The order of the levels of the log-cosh potential

In the continuum in three dimensions, H = −∇² + V(r) (ħ = 1, mass ½), with V(r) = 0.5 ln(cosh(r)). A level's label starts with its number of radial nodes plus one. In what order do the lowest levels come, and how short a proof does each step have?

Bounds are rounded outwards (lower ones down, upper ones up), and each staircase's heights away from the curve that it bounds, sometimes with an extra margin. Gaps between levels come from the printed numbers.

At a fixed energy ε, the reduced radial function obeys w″ = Qw, with Q = ℓ(ℓ + 1)/r² + (V − ε). By Sturm's theorem its zeros count the sector's levels below ε, and raising Q can only remove zeros. So a staircase above Q can prove that one level is below ε, and a staircase below Q that the next is above. The table lists consecutive levels from a validated integration, with the running number of states, not counting spin. It then gives the uncertified kinetic energy, the gap to the next level, between the middles of their intervals and relative to the lower one's kinetic energy, a separating ε, and the fewest steps found for the two staircases, with at most 60 each and round radii.

level | E between | states | ⟨T⟩ | gap | ε | steps
1s | 1.1530 and 1.1531 | 1 | 0.474 | 132% | 1.5 | 4 + 2
1p | 1.7778 and 1.7779 | 4 | 0.699 | 67% | 2 | 9 + 6
2s | 2.2455 and 2.2456 | 5 | 0.850 | 10% | 2.29 | 38 + 26
1d | 2.3316 and 2.3317 | 10 | 0.889 | 46% | 2.5 | 10 + 7
2p | 2.7369 and 2.7370 | 13 | 1.02 | 9.7% | 2.79 | 50 + 20
1f | 2.8359 and 2.8360 | 20 | 1.06 | 29% | 3 | 10 + 12
3s | 3.1441 and 3.1442 | 21 | 1.15 | 5.1% | – | none found
2d | 3.2023 and 3.2024 | 26 | 1.18 | 8.6% | 3.27 | 36 + 26
1g | 3.303 and 3.304 | 35 | 1.22 | – | – | –

Three of these pairs of staircases are written out below. On a step of height ±k², let a be k times its length. Then y = w′/w becomes k(y + k tanh a)/(k + y tanh a) for +k², and k(y − k tan a)/(k + y tan a) for −k². w starts at zero, and the last step adds a zero if it's entered with y < −k. A wall is an infinitely high step, which starts w at zero or ends the count. Each row gives the radius where a step ends, its height (proved in interval arithmetic), a, the new y and the zeros so far. The proof itself uses unrounded a and y.

For 1p < 2, Q = 2/r² − 2 + 0.5 ln(cosh(r)), and a staircase above Q must give at least one zero:
r | height | a | y | zeros
0.57 | wall | – | ∞ | 0
1.05 | 4.233 | 0.9876 | 2.720 | 0
1.5 | 0.051 | 0.1016 | 1.236 | 0
2.85 | −0.673 | 1.107 | −0.1012 | 0
3.4 | −0.472 | 0.3779 | −0.3972 | 0
4 | −0.221 | 0.2821 | −0.7063 | 0
4.9 | 0.187 | 0.3892 | −1.384 | 0
7.4 | 1.39 | 2.947 | 1.263 | 1
∞ | wall | – | – | 1

For 2s > 2, Q = 0.5 ln(cosh(r)) − 2, and a staircase below Q must give at most one zero:
r | height | a | y | zeros
2.65 | −2.01 | 3.757 | 2.005 | 1
3.4 | −1.02 | 0.7575 | 0.3650 | 1
4.1 | −0.65 | 0.5644 | −0.1130 | 1
4.9 | −0.3 | 0.4382 | −0.4092 | 1
6.2 | 0.1 | 0.4111 | −0.5767 | 1
∞ | 0.75 | – | k ≈ 0.8660 | 1

For 1d < 2.5, Q = 6/r² − 2.5 + 0.5 ln(cosh(r)), and a staircase above Q must give at least one zero:
r | height | a | y | zeros
0.92 | wall | – | ∞ | 0
1.45 | 4.776 | 1.158 | 2.664 | 0
1.9 | 0.759 | 0.3920 | 1.396 | 0
2.35 | −0.223 | 0.2125 | 0.7902 | 0
3.6 | −0.58 | 0.9520 | −0.1137 | 0
4.2 | −0.406 | 0.3823 | −0.3984 | 0
4.9 | −0.146 | 0.2675 | −0.7045 | 0
5.8 | 0.232 | 0.4335 | −1.260 | 0
8.2 | 1.343 | 2.781 | 1.392 | 1
∞ | wall | – | – | 1

For 2p > 2.5, Q = 2/r² − 2.5 + 0.5 ln(cosh(r)), and a staircase below Q must give at most one zero:
r | height | a | y | zeros
0.69 | 1.81 | 0.9283 | 1.843 | 0
1.1 | −0.6 | 0.3176 | 0.8915 | 0
3.8 | −1.34 | 3.125 | 0.9216 | 1
4.5 | −0.81 | 0.6300 | 0.1519 | 1
5.3 | −0.5 | 0.5657 | −0.2614 | 1
6.3 | −0.13 | 0.3606 | −0.5467 | 1
∞ | 0.35 | – | k ≈ 0.5916 | 1

For 1f < 3, Q = 12/r² − 3 + 0.5 ln(cosh(r)), and a staircase above Q must give at least one zero:
r | height | a | y | zeros
1.45 | wall | – | ∞ | 0
2.1 | 3.113 | 1.147 | 2.160 | 0
2.6 | 0.432 | 0.3286 | 1.160 | 0
3.1 | −0.268 | 0.2588 | 0.6418 | 0
4.3 | −0.546 | 0.8867 | −0.1280 | 0
4.9 | −0.396 | 0.3776 | −0.4107 | 0
5.5 | −0.199 | 0.2677 | −0.7130 | 0
6.4 | 0.147 | 0.3451 | −1.531 | 0
8.7 | 1.162 | 2.479 | 1.169 | 1
∞ | wall | – | – | 1

For 3s > 3, Q = 0.5 ln(cosh(r)) − 3, and a staircase below Q must give at most two zeros:
r | height | a | y | zeros
0.93 | −3.01 | 1.613 | −0.07412 | 0
2.25 | −2.81 | 2.213 | 2.047 | 1
2.9 | −2.22 | 0.9685 | −0.03997 | 1
4.4 | −1.9 | 2.068 | 2.375 | 2
4.9 | −1.15 | 0.5362 | 0.7504 | 2
5.3 | −0.9 | 0.3795 | 0.2828 | 2
5.6 | −0.7 | 0.2510 | 0.06285 | 2
6 | −0.55 | 0.2966 | −0.1597 | 2
6.5 | −0.35 | 0.2958 | −0.3705 | 2
7 | −0.1 | 0.1581 | −0.5176 | 2
7.9 | 0.15 | 0.3486 | −0.7023 | 2
∞ | 0.6 | – | k ≈ 0.7746 | 2